Partition function of an Ising spin glass on a bipyramid over a 10-gon

Spins σ = ±1 on sites a to l have H = −ΣJσσ′ over 30 bonds.
J = 1: af, ak, il
J = −1: ag, bk, bl, cl, dl, ef, el, fl, gl, jl
J = 2: ac, ad, ae, ah, cd, jk, kl
J = −2: ab, ai, aj, bc, de, fg, gh, hi, hl, ij
Bound ln Z at kT = 2.

Bounds are rounded outwards (lower ones down, upper ones up), and the gaps between them come from the printed numbers.

As a trial state, keep only the tree ac, ad, ah, bc, el, fg, gh, hi, hl, ij, jk. Correlations multiply along it, with t₁ = tanh(1/2) = 0.4621 and t₂ = tanh(1) = 0.7616, so the other bonds' J⟨σσ⟩ are: ab via c, 2t₂²; ae via hl, 2t₁t₂²; af via hg, t₂³; ag via h, t₂²; ai via h, 2t₂²; aj via hi, −2t₂³; ak via hij, t₂⁴; bk via cahij, t₂⁶; bl via cah, −t₂⁴; cd via a, 2t₂²; cl via ah, t₂³; de via ahl, −2t₁t₂³; dl via ah, t₂³; ef via lhg, −t₁t₂³; fl via gh, t₂³; gl via h, −t₂²; il via h, t₂²; jl via ih, t₂³; kl via jih, −2t₂⁴. Gibbs–Bogoliubov adds (7t₂² + 2t₁t₂² + 3t₂³ − 3t₁t₂³ − 2t₂⁴ + t₂⁶)/T to 12 ln 2 + 10 ln cosh(1) + ln cosh(1/2), so ln Z ≥ 15.191. Retuning the tree's correlations gives 16.445, with el moving most, to −0.08.

If a random tree contains each bond with probability ρ, then H is the mean of tree models with couplings J/ρ, and convexity bounds ln Z from above. With the three trees
ab, ah, aj, ak, cd, de, dl, ef, fg, hl, il
ac, ag, ah, bk, cl, de, el, fl, hi, jl, kl
ac, ad, ae, af, ai, bc, bl, gh, gl, ij, jk
equally likely, ln Z ≤ 12 ln 2 + (14/3) ln cosh(3) + (19/3) ln cosh(3/2) ≤ 24.513. Weighting all spanning trees by Π|J| makes ρ = |J| times the effective resistance: it runs from about 0.23 on il to about 0.56 on fg. The unrounded values give 24.376.

Any n sites can hold Σρ ≤ n − 1, and within that limit the best ρ evens out |J|/ρ. The densest part is the whole graph, with Σ|J| = 47 for eleven tree bonds. So ln Z ≤ 12 ln 2 + 11 ln cosh(47/22) ≤ 24.346, whatever the signs.

Splitting Z by the relative signs of some spins merges them into one, which feels the sum of their fields. Each line bounds one branch's ln Z with its own best ρ, after any constant ΣJσσ′/T among the merged spins.
a = l: field −3b + c + d + e − 2g − i − 3j + 3k; 11 ln 2 + 3 ln cosh(2) + 7 ln cosh(3/2) ≤ 17.5878
a = −l: field −b + 3c + 3d + 3e + 2f + 4h − 3i − j − k; 11 ln 2 + 2 ln cosh(9/4) + 3 ln cosh(13/6) + 2 ln cosh(7/4) + 3 ln cosh(5/3) ≤ 20.4191
a = l = e: field −3b + c − d − f − 2g − i − 3j + 3k; 1/2 + 10 ln 2 + 3 ln cosh(2) + 6 ln cosh(3/2) ≤ 16.5392
a = l = −e: field −3b + c + 3d + f − 2g − i − 3j + 3k; −1/2 + 10 ln 2 + 5 ln cosh(2) + 4 ln cosh(3/2) ≤ 16.4783
a = −l = e: field −b + 3c + d + f + 4h − 3i − j − k; 3/2 + 10 ln 2 + 2 ln cosh(9/4) + 4 ln cosh(13/8) + ln cosh(3/2) + 2 ln cosh(5/4) ≤ 17.5738
a = −l = −e: field −b + 3c + 5d + 3f + 4h − 3i − j − k; −3/2 + 10 ln 2 + 2 ln cosh(5/2) + 2 ln cosh(9/4) + 2 ln cosh(7/4) + 3 ln cosh(5/3) ≤ 17.3934
The table sums Z over these branches and those of further splits, giving each its own retuned tree for the lower bound. The spins are picked greedily for the upper bound, in an untimed search. Gaps are relative to ln Z − 12 ln 2, which by enumeration is 8.278.
spins merged | ln Z ≥ | ln Z ≤ | gap | time
al | 16.506 | 20.477 | 48% | 0.1 s
ale | 16.540 | 18.500 | 24% | 0.2 s
alej | 16.571 | 17.043 | 5.7% | 0.3 s
alejb | 16.582 | 16.745 | 2.0% | 0.5 s
alejbg | 16.592 | 16.664 | 0.87% | 0.8 s
alejbgh | 16.594 | 16.623 | 0.35% | 1 s
alejbghc | 16.596 | 16.597 | 0.012% | 0.3 s

Of 20 rings of 3 bonds, 10 are frustrated; of 65 rings of 4 bonds, 34 are frustrated. Enumeration gives the levels −29 (×4), −27 (×4), −25 (×6), −23 (×16), … and ln Z = 16.596. Bethe's choice ρ = 1 gives 17.254, which the bounds already show to be too high. At other temperatures, without branching, ln Z is bounded as follows.
T | tree ≥ | exact | reweighted ≤
8 | 8.73 | 8.95 | 9.82
4 | 10.38 | 10.77 | 13.68
1 | 30.53 | 30.55 | 47.70
1/2 | 59.40 | 59.40 | 94.70